Bottom of the lowest band, from local energies, in a square lattice with plane group p4gm

A particle in the infinite continuum has H = −∇² + V, where

V = −0.3 C₁ − 0.5 C₂
C₁ = cos 2x + cos 2y
C₂ = sin 2x sin y − sin x sin 2y

Lengths are in units of a/2π and energies of (2πħ/a)²/2m, for a square of side a. Reciprocal vectors G = (h, j) have integer entries, and |G|² = h² + j². Bound the least energy E₀, which is measured from V's mean.

Bounds are rounded outwards (lower ones down, upper ones up). Percentages come from the printed numbers.

Term by term V ≥ −(0.3×2 + 0.5×2) = −1.6, and subdividing the cell proves V ≥ v = −0.745. To improve on E₀ ≥ −0.745, write H = (∇ + ∇S)†·(∇ + ∇S) + ε, with S real and periodic. Here ε = V + ∇²S − |∇S|² is the local energy of exp(−S). The first term is nonnegative and annihilates exp(−S), so min ε ≤ E₀ ≤ max ε (Barta).

Build S from C₁ and C₂. Each symmetrized wave C below has −∇²C = tC, so its coefficient in ∇Cᵢ·∇Cⱼ is that in CᵢCⱼ times (tᵢ + tⱼ − t)/2.

wave | t | size at most
C₁ | 4 | 2
C₂ | 5 | 2
C₃ = cos x cos y | 2 | 1
C₄ = cos 2x cos 2y | 8 | 1
C₅ = cos 3x cos y + cos x cos 3y | 10 | 2
C₆ = sin 3x sin 2y − sin 2x sin 3y | 13 | 2
C₇ = cos 4x + cos 4y | 16 | 2
C₈ = sin 4x sin y − sin x sin 4y | 17 | 2
C₉ = cos 3x cos 3y | 18 | 1
C₁₀ = cos 4x cos 2y + cos 2x cos 4y | 20 | 2

C₁² = 1 + 2 C₄ + (1/2) C₇, so |∇C₁|² = 4 − 2 C₇
C₁C₂ = −(1/2) C₂ − (1/2) C₆ + (1/2) C₈, so ∇C₁·∇C₂ = −C₂ + C₆ − 2 C₈
C₂² = 1/2 − (1/2) C₃ − (1/4) C₁ + (1/2) C₅ − (1/4) C₇ − (1/2) C₉ + (1/4) C₁₀, so |∇C₂|² = 5/2 − 2 C₃ − (3/4) C₁ + (3/4) C₇ + 2 C₉ − (5/4) C₁₀

For S = s₁C₁ + s₂C₂, ε has mean −4 s₁² − 2.5 s₂², and its terms include C₁ times −0.3 − 4 s₁ + 0.75 s₂² and C₂ times −0.5 − 5 s₂ + 2 s₁s₂.

The coefficients −0.075 and −0.1 would make ∇²S cancel V. Tuned for a term-by-term estimate, S = −0.073 C₁ − 0.097 C₂ gives
ε = −0.0448385 − 0.00094325 C₁ − 0.000838 C₂ + 0.018818 C₃ − 0.014162 C₆ + 0.00360125 C₇ + 0.028324 C₈ − 0.018818 C₉ + 0.01176125 C₁₀.
The waves add up to at most 0.15690 in size, so E₀ ≥ −0.2018.

Tuned for the true minimum, S = −0.068 C₁ − 0.09 C₂ gives
ε = −0.038746 − 0.021925 C₁ − 0.03776 C₂ + 0.0162 C₃ − 0.01224 C₆ + 0.003173 C₇ + 0.02448 C₈ − 0.0162 C₉ + 0.010125 C₁₀.
Subdivision proves −0.0982 ≤ ε ≤ 0.105 everywhere.

Since min ε is concave in S, it can be maximized numerically, and then proved by subdivision. The listed waves join S in order of their terms' sizes in the last ε above. The shortfall is measured from the upper end of −0.04483433 ≤ E₀ ≤ −0.04483432, which Ritz's method and a Schur complement give in 489 fully symmetric functions (the ground state is positive, so it has that symmetry).

waves in S | rounded coefficients of C₁, C₂ | E₀ ≥ | relative shortfall | time
C₁ and C₂ | −0.068, −0.090 | −0.0977 | 118% | 20 ms
+ C₆, C₈ | −0.075, −0.094 | −0.0776 | 73% | 23 ms
+ C₃, C₉, C₁₀ | −0.073, −0.096 | −0.0534 | 19% | 55 ms
+ C₄, C₅, C₇ | −0.073, −0.097 | −0.0471 | 5.1% | 57 ms
+ 10 more from the previous row's ε | −0.073, −0.097 | −0.04497 | 0.30% | 0.3 s
+ 20 more from the previous row's ε | −0.073, −0.097 | −0.0448393 | 0.011% | 0.7 s

The dual of the first row minimizes the energy over densities subject only to the uncertainty relation ⟨−∇²⟩ ≥ 4 ⟨C₁⟩²/⟨4 − 2 C₇⟩ and those for other mixtures of C₁ and C₂. These means are uncertified:

mean of | relaxed density | ground state
C₁ | 0.27 | 0.14
C₂ | 0.19 | 0.09
−∇² | 0.081 | 0.042

Second-order perturbation theory gives −0.3²×1/4 − 0.5²×(1/2)/5 ≈ −0.04750, which is provably too low, by about 5.9% of |E₀|.